Ground state of 20 particles with the logarithmic repulsion −ln r on a prolate spheroid

20 identical classical particles lie on the spheroid ρ² + (z/1.5)² = 1 (ρ is the distance from the z axis). Each of the 190 pairs adds v = −ln r, with r the straight-line distance. Enclose the lowest energy E₀ over all configurations.

Bounds are rounded outwards (lower ones down, upper ones up). Gaps come from the printed bounds.

The tangent in r² at r = 2.18 gives v ≥ −0.27933 − 0.10521r² (rounded outwards). All points lie in a ball of squared radius 2.25, so Σ_pairs r² ≤ 900, and E₀ ≥ −147.8. A regular 20-gon at ρ = 1 has the distances 0.313, 0.618, 0.908, 1.176, 1.414, 1.618, 1.782, 1.902, 1.975, 2. Unrounded, they give v = 1.162, 0.4812, 0.09653, −0.1618, −0.3466, −0.4812, −0.5777, −0.6430, −0.6808, −0.6931, so E₀ ≤ −29.9.

The best of 600 numerical descents (point group D2), with its particles grouped by place on the meridian, and with distances and energies from the unrounded positions:
particles | ρ | z | azimuths φ (°) | nearest r | Σv within
2 | 0.297 | 1.432 | 0 180 | 0.595 | 0.520
2 | 0.568 | 1.234 | 83 263 | 0.642 | −0.128
2 | 0.792 | 0.915 | 151 331 | 0.756 | −0.460
2 | 0.905 | 0.639 | 35 215 | 0.898 | −0.593
2 | 0.989 | 0.222 | 98 278 | 1.066 | −0.682
2 | 0.989 | −0.222 | 166 346 | 1.066 | −0.682
2 | 0.905 | −0.639 | 49 229 | 0.898 | −0.593
2 | 0.792 | −0.915 | 113 293 | 0.756 | −0.460
2 | 0.568 | −1.234 | 1 181 | 0.642 | −0.128
2 | 0.297 | −1.432 | 84 264 | 0.595 | 0.520
Pairs between rows add −83.671. The total, verified and rounded up, gives E₀ ≤ −86.357.

Let K(x, x′) = Σ_m K_m(s, s′) cos m(φ − φ′), s being the place on the meridian. If each K_m is a positive semidefinite form in a few functions of s, then Σ_ij K, with i = j included, is a sum of squares. Subtracting it and sharing the one-body terms among the pairs gives E₀ ≥ 190 min [v − 2K(x, x′) + W(x) + W(x′)] with W = −K(x, x)/19. With functions adapted to the trial configuration above, a semidefinite program picks K at sampled positions, and the minimum is then bounded rigorously on small cells that cover all positions. Its dual, the relaxed optimum, is a pair distribution that no configuration need have. The table gives its (uncertified) particle count and mean z in zones cut midway between the rows above, omitting zones with under 0.01 and merging neighbours whose means nearly coincide. Gaps are relative to 20a|v′(a)| = 20.0, with a = 0.756 the median nearest distance.
functions for m = 0, 1, … | relaxed optimum | lower bound | gap | seconds
5 3 1 | 2.19 at 1.43, 1.95 at 1.29, 2.1 at 0.85, 3.59 at 0.57, 0.16 at 0.31, 1.54 at −0.4, 2.78 at −0.68, 1.71 at −0.91, 2.48 at −1.31, 1.5 at −1.46 | −91.85 | 27% | 4.6
7 4 3 1 | 4 at 1.38, 0.12 at 1.29, 0.7 at 0.87, 3.98 at 0.69, 1.31 at 0.12, 1.09 at −0.15, 3.92 at −0.69, 0.75 at −0.86, 4.13 at −1.38 | −88.57 | 11% | 5.4
9 7 5 4 2 1 | 1.85 at 1.4, 2.68 at 1.27, 1.42 at 0.87, 2.13 at 0.62, 2.06 at 0.18, 1.91 at −0.23, 1.98 at −0.63, 1.42 at −0.87, 2.6 at −1.26, 1.95 at −1.4 | −86.735 | 1.9% | 6.0
12 10 8 7 6 5 3 2 | 1.91 at 1.43, 2.16 at 1.24, 2.09 at 0.93, 1.73 at 0.61, 2.13 at 0.21, 2.18 at −0.23, 1.55 at −0.61, 2.2 at −0.92, 2.12 at −1.24, 1.93 at −1.42 | −86.455 | 0.49% | 8.6
13 12 12 11 9 8 7 5 4 2 1 | 2.22 at 1.42, 2.01 at 1.19, 1.74 at 0.95, 2.07 at 0.62, 2.18 at 0.15, 1.76 at −0.19, 1.99 at −0.62, 1.84 at −0.94, 1.93 at −1.19, 2.26 at −1.41 | −86.427 | 0.35% | 19

Of the best kernel's gap of 0.070 (with shares from unrounded values), 19% is the trial's Σ_ij K, led by m = 2 (10%), m = 4 (5%) and m = 0 (3%). Passing from sampled positions to whole cells loses 39%, and the rest is pairs above the minimum.

The number n of particles with |z| < 1.5 cos(5π/32) ≈ 1.323 is 16 in the trial and 15.14 in the best kernel's relaxed optimum. Adding up the table's zones by their means would give 15.52, but the cut runs through a zone. Once n is fixed, pairs with two, one or no particles there can have separate minima. For n = 16 a new kernel gives 120 × (−0.4548195) + 64 × (−0.4548622) + 6 × (−0.4549043) ≥ −86.419. One more kernel is made for n = 0 to 15 together and one for n = 17 to 20 together (38 s in all), and each n takes the best bound from any kernel, the earlier ones included:
n | E, at least
0 | −86.425
1 to 5 | −86.424
6 to 8 | −86.423
9 to 11 | −86.422
12 to 13 | −86.421
14 to 15 | −86.420
16 | −86.419
17 | −86.418
18 | −86.417
19 | −86.415
20 | −86.414
No value of n is ruled out. In all, −86.425 ≤ E₀ ≤ −86.357, a gap of 0.34% against the tangent's 307%.